Second-order bounds on the number of promoted electrons in oxamide

Oxamide, C₂H₄N₂O₂, is the planar all-trans zigzag NH₂–C(O)–C(O)–NH₂, numbered 1 to 4 in that order, with O5 on C2 and O6 on C3. Its chain bonds lie in the yz plane at ±30° to +y, with the even atoms towards +z, and all its angles are 120°. Its bonds, and their symmetric copies, are N1–C2 = 1.35, C2–C3 = 1.52, C2–O5 = 1.23 and N–H = 1.01 Å. Ĥ is the Coulomb Hamiltonian of 8 π electrons (38 more are frozen) in 6 orbitals: π₁² π₂² π₃² π₄² of Hartree–Fock (RHF) in cc-pVDZ, and the 2 virtual π combinations closest to the STO-3G space. Its rounded integrals define a finite-basis problem, not the continuum one. Energies are in Eh, with totals counted from E(RHF) = −336.749 Eh. The Fock levels are π₁ −0.614 (23% each on C2 and C3), π₂ −0.546 (18% each on O5 and O6), π₃ −0.424 (28% each on N1 and N4), π₄ −0.412 (31% each on N1 and N4), π₅ 0.181 (27% each on C2 and C3) and π₆ 0.363 (35% each on C2 and C3). Percentages are uncertified weights of orbitals on atoms and, below, of vectors in excitations i → a of the RHF determinant (only the largest are listed).

ψ is the lowest of 57 ¹Ag states (in C₂h), and A is the number of promoted electrons, the total occupation of the orbitals that RHF leaves empty. Operators are projected on these states. Enclose ⟨A⟩ in ψ with a width quadratic in the error of the trial states φ: the normalized Møller–Plesset wavefunctions through a given order. A sharp floor under the second level may be used. Bounds are rounded outwards. Widths are taken from the printed bounds; other table entries, intermediate steps and diagnostics use unrounded values.

As exceptions, shares of the width and ratios quoted in the text come from the printed numbers. The bound s on the sine of φ's angle to ψ is rounded up.

The one-electron matrix of A has the rounded eigenvalues 0 (×4), 1 (×2). Filling the unrounded ones from either end with 4 pairs gives A₋ = 0 ≤ A ≤ A₊ = 4. The second ¹Ag level (84% π₄ → π₅), rounded down, is β = 0.311. A verified Cholesky factorization of Ĥ − β plus a rank-one term proves that only ψ lies below it (this step needs the whole matrix, and is not timed below). Let E and a be the means in φ, r = (Ĥ − E)φ, σ = ‖r‖ and f = (A − a)φ. By Temple and Eckart, the sine of φ's angle to ψ is at most s = σ/√(σ² + (β − E)²).

For x ⊥ φ, subtracting [Ĥ, |x⟩⟨φ| − |φ⟩⟨x|] from A leaves ⟨A⟩ unchanged since ψ is an eigenstate (the hypervirial theorem). In φ, the mean becomes a′ = a − 2⟨r, x⟩ and the spread ρ = ‖f − Kx‖, where K is Ĥ − E projected off φ. Splitting ψ along and across φ then puts ⟨A⟩ between a′ ∓ 2sρ + s²(A∓ − a′ ∓ 2σ‖x‖), and solving Kx ≈ f removes the term linear in s.

Order 3 has E = −0.0447 and σ = 0.01513, so s = 0.01513/√(0.01513² + 0.3557²) < 0.0426. It has a = 0.08246, ‖f‖ = 0.3973 and ⟨r, f⟩ = −0.00388. On f, K has mean 1.0105 and root mean square 1.0482, so the best multiple is x = (1.0105/1.0482²) f = 0.920 f, with ρ = 0.3973×√(1 − (1.0105/1.0482)²) ≈ 0.106. With x minimizing ρ among m vectors f, Kf, …:
m | ms | ρ | ‖x‖ | a′ | 2sρ | lower | upper
0 | – | 0.397 | 0 | 0.08246 | 0.0338 | 0.048 | 0.124
1 | 0.7 | 0.106 | 0.365 | 0.08959 | 0.00898 | 0.080 | 0.106
2 | 2 | 0.0482 | 0.431 | 0.09194 | 0.00410 | 0.087 | 0.104
4 | 4 | 0.00960 | 0.469 | 0.09300 | 0.000816 | 0.0919 | 0.1009
8 | 5 | 0.000468 | 0.473 | 0.09317 | 3.98×10⁻⁵ | 0.0929 | 0.1003
16 | 8 | 3.04×10⁻⁷ | 0.473 | 0.09317 | 2.58×10⁻⁸ | 0.0929 | 0.1003

At m = 8 the bounds are 0.09317 − 3.98×10⁻⁵ − 0.00181×(0.093 + 0.014) and 0.09317 + 3.98×10⁻⁵ + 0.00181×(3.907 + 0.014). The two terms in ρ are then 1.1% of the width, against 89% at m = 0. The last x is 16% π₃ π₄ → π₅ π₆, 12% π₃² → π₅² and 9.5% π₄² → π₅², and its largest contributions to a′ − a are 0.0010 (π₃ π₄ → π₅ π₆), 0.00087 (π₂ π₃ → π₅²) and 0.00080 (π₁ π₂ → π₅ π₆).

Diagonalization gives 0.0940163, from which these errors are counted. Each row uses the first m within 15% of its best width, and the last column divides its width by 0.0940, the distance from RHF's 0 to the uncertified true 0.0940 (A₋ or A₊ marks a bound no better than that):
φ | dimension | σ | s | error of a | of the last a′ | width at m = 0 | m used | lower | upper | relative width
RHF | 1 | 0.213 | 0.565 | −0.094 | −0.094 | 1.3 | 0 | A₋ | 1.3 | 14
order 1 | 25 | 0.0741 | 0.208 | −0.054 | −0.015 | 0.33 | 4 | 0.06 | 0.26 | 2.1
order 2 | 57 | 0.0315 | 0.0886 | −0.026 | −0.0034 | 0.17 | 4 | 0.087 | 0.123 | 0.38
order 3 | 57 | 0.0151 | 0.0426 | −0.012 | −0.00085 | 0.076 | 8 | 0.0929 | 0.1003 | 0.079
order 4 | 57 | 0.00770 | 0.0217 | −0.0051 | −0.00022 | 0.038 | 8 | 0.0937 | 0.0957 | 0.021
order 6 | 57 | 0.00203 | 0.00571 | −0.00096 | −1.4×10⁻⁵ | 0.0098 | 8 | 0.09399 | 0.09414 | 0.0016
order 8 | 57 | 0.000509 | 0.00144 | −0.00017 | −8.3×10⁻⁷ | 0.0025 | 16 | 0.0940152 | 0.0940235 | 8.8×10⁻⁵

For RHF the commutator gains less than 15%. From order 1 to order 8, s falls 140-fold, the plain width 130-fold and the corrected one 24000-fold. Every other configuration has A ≥ 1, so the RHF determinant has a weight of at least 0.9059765 in ψ. The largest changes of occupation from RHF are π₁ −0.022, π₃ −0.026, π₄ −0.024, π₅ +0.060 and π₆ +0.034 (uncertified).

Changing N1–C2 from 1.35 Å, with new orbitals, order 8 gives:
N1–C2 | RHF | range | s | m | ρ | a′ | lower | upper
1.20 Å | 0 | [0, 4] | 0.00065 | 16 | 1.6×10⁻⁷ | 0.0707531 | 0.0707531 | 0.0707548
1.50 Å | 0 | [0, 4] | 0.0022 | 16 | 4.6×10⁻⁷ | 0.116230 | 0.116229 | 0.116249
1.60 Å | 0 | [0, 4] | 0.0025 | 16 | 6.9×10⁻⁷ | 0.128782 | 0.128781 | 0.128806

So ⟨A⟩ rises at each step from 1.20 Å to 1.60 Å.